Casimir bounds for a Heisenberg magnet in a field on the infinite Lieb lattice

Site i has spin sᵢ and spin vector Sᵢ (ħ = 1), for which its name also stands. Letters name the sites of a cell, subscripts give the cell's coordinates, and H is the sum of h over all translations. Enclose the ground-state energy per cell, e₀, for
  (a) h = a₀₀·b₀₀ + a₀₀·c₀₀ + 2a₁₀·b₀₀ + 2a₀₁·c₀₀ − 3(a₀₀ᶻ + b₀₀ᶻ + c₀₀ᶻ), with spin 1/2 on site a; 1 on sites b and c
  (b) h = a₀₀·b₀₀ + a₀₀·c₀₀ + 3a₁₀·b₀₀ + 3a₀₁·c₀₀ − 6(a₀₀ᶻ + b₀₀ᶻ + c₀₀ᶻ), with spin 1/2 on site a; 1 on sites b and c

(a) Giving each term its own lowest eigenvalue, e₀ ≥ −27/2. Larger blocks can do better, and the addition of angular momenta solves some of them. Translates of a term count as the same term.

If the spins of two groups of sites add up to p ≥ q, the scalar product of their spin vectors is at least −q(p + 1). Two groups of sites whose spins add up to p and q have, at total spin S, a scalar product of at least [S(S+1) − p(p+1) − q(q+1)]/2. When a block's field μ equals one of its allowed values of S, S(S+1)/2 − μS is least there. Allowing single bonds to take shares of the field, write h as the sum of the left sides in
  3(−c₀₀ᶻ) ≥ −3
  2a₀₁·c₀₀ ≥ −2·(1/2)·2 = −2
  2[a₁₀·b₀₀ − (3/2)(b₀₀ + a₁₀)ᶻ] ≥ 2[(15/4 − 3/4 − 2)/2 − 9/4] = −7/2
  a₀₀·b₀₀ ≥ −(1/2)·2 = −1
  a₀₀·c₀₀ ≥ −1
The shared terms add up: −2·(3/2) = −3 for a₀₀ᶻ, b₀₀ᶻ. So e₀ ≥ −21/2 = −10.5.

Allowing stars (a site with some of its neighbours), write h as the sum of the left sides in
  a₁₁·(c₁₀ + b₀₁) − (5/2)(c₁₀ + b₀₁ + a₁₁)ᶻ ≥ (35/4 − 3/4 − 6)/2 − 25/4 = −21/4
  (1/10)[a₀₁·(c₀₀ + c₀₁) − (5/2)(c₀₀ + a₀₁ + c₀₁)ᶻ] ≥ (1/10)[(35/4 − 3/4 − 6)/2 − 25/4] = −21/40
  (1/10)[a₁₀·(b₀₀ + b₁₀) − (5/2)(b₀₀ + a₁₀ + b₁₀)ᶻ] ≥ −21/40
  (9/10)a₁₁·(c₁₀ + b₀₁ + b₁₁ + c₁₁) ≥ −(9/10)·(1/2)·5 = −9/4
Here 1 + 1/10 + 9/10 = 2 for a₀₁·c₀₀, a₁₀·b₀₀; −1·(5/2) − (1/10)·(5/2) − (1/10)·(5/2) = −3 for a₀₀ᶻ; −1·(5/2) − (1/10)·5 = −3 for c₀₀ᶻ, b₀₀ᶻ; 1/10 + 9/10 = 1 for a₀₀·c₀₀, a₀₀·b₀₀. So e₀ ≥ −8.55.

For an upper bound, take the state, repeated in every cell, with
  c₁₀ + b₀₁ (spin 2) and a₁₁ coupled to spin 3/2 up, with scalar product −3/2 and ⟨c₁₀ᶻ⟩ = ⟨b₀₁ᶻ⟩ = 9/10, ⟨a₁₁ᶻ⟩ = −3/10
In a group of sites at its largest spin p, Sᵢ acts as sᵢ/p times the group's spin, and an inner bond gives sᵢsⱼ. The moments follow from a rule: if spins p and q are coupled to total spin S with Sᶻ = S, the first has the mean z component [S(S+1) + p(p+1) − q(q+1)]/(2S + 2). A bond between separate factors of the state gives ⟨Sᵢᶻ⟩⟨Sⱼᶻ⟩. This gives ⟨h⟩ = (−3/10)·(9/10) + (−3/10)·(9/10) + 2·(−3/4) + 2·(−3/4) − 3·(3/2) = −8.04.

Hence −8.55 ≤ e₀ ≤ −8.04, a gap of 6.3% of the trial energy's depth below the spectrum's mean (at 0).

(b) Term by term, e₀ ≥ −23.

Allowing single bonds to take shares of the field, write h as the sum of the left sides in
  (3/2)(−b₀₀ᶻ) ≥ −3/2
  (9/2)(−c₀₀ᶻ) ≥ −9/2
  2a₀₁·c₀₀ ≥ −2
  a₀₁·c₀₀ − (3/2)(c₀₀ + a₀₁)ᶻ ≥ (15/4 − 3/4 − 2)/2 − 9/4 = −7/4
  3[a₁₀·b₀₀ − (3/2)(b₀₀ + a₁₀)ᶻ] ≥ 3[(15/4 − 3/4 − 2)/2 − 9/4] = −21/4
  a₀₀·b₀₀ ≥ −1
  a₀₀·c₀₀ ≥ −1
Here −3/2 − 3·(3/2) = −6 for b₀₀ᶻ; −9/2 − 1·(3/2) = −6 for c₀₀ᶻ; 2 + 1 = 3 for a₀₁·c₀₀; −1·(3/2) − 3·(3/2) = −6 for a₀₀ᶻ. So e₀ ≥ −17.

Allowing stars, write h as the sum of the left sides in
  2[a₁₁·(c₁₀ + b₀₁) − (5/2)(c₁₀ + b₀₁ + a₁₁)ᶻ] ≥ 2[(35/4 − 3/4 − 6)/2 − 25/4] = −21/2
  (1/5)[a₀₁·(c₀₀ + c₀₁) − (5/2)(c₀₀ + a₀₁ + c₀₁)ᶻ] ≥ (1/5)[(35/4 − 3/4 − 6)/2 − 25/4] = −21/20
  (1/5)[a₁₀·(b₀₀ + b₁₀) − (5/2)(b₀₀ + a₁₀ + b₁₀)ᶻ] ≥ −21/20
  (4/5)a₁₁·(c₁₀ + b₀₁ + b₁₁ + c₁₁) ≥ −(4/5)·(1/2)·5 = −2
Here 2 + 1/5 + 4/5 = 3 for a₀₁·c₀₀, a₁₀·b₀₀; −2·(5/2) − (1/5)·(5/2) − (1/5)·(5/2) = −6 for a₀₀ᶻ; −2·(5/2) − (1/5)·5 = −6 for c₀₀ᶻ, b₀₀ᶻ; 1/5 + 4/5 = 1 for a₀₀·c₀₀, a₀₀·b₀₀. So e₀ ≥ −73/5 = −14.6.

For an upper bound, take the state, repeated under the translations (x, y) with y even, with
  c₂₀ + b₁₁ (spin 2) and a₂₁ coupled to spin 3/2 up, with scalar product −3/2 and ⟨c₂₀ᶻ⟩ = ⟨b₁₁ᶻ⟩ = 9/10, ⟨a₂₁ᶻ⟩ = −3/10
  c₂₁ + b₁₂ (spin 2) and a₂₂ coupled to spin 3/2 up, with scalar product −3/2 and ⟨c₂₁ᶻ⟩ = ⟨b₁₂ᶻ⟩ = 9/10, ⟨a₂₂ᶻ⟩ = −3/10
Two cells give e₀ ≤ [(−3/10)·(9/10) + (−3/10)·(9/10) + 3·(−3/4) + 3·(−3/4) + (−3/10)·(9/10) + (−3/10)·(9/10) + 3·(−3/4) + 3·(−3/4) − 6·3]/2 = −14.04.

Hence −14.6 ≤ e₀ ≤ −14.04, a gap of 4.0% of the trial energy's depth below the spectrum's mean (at 0).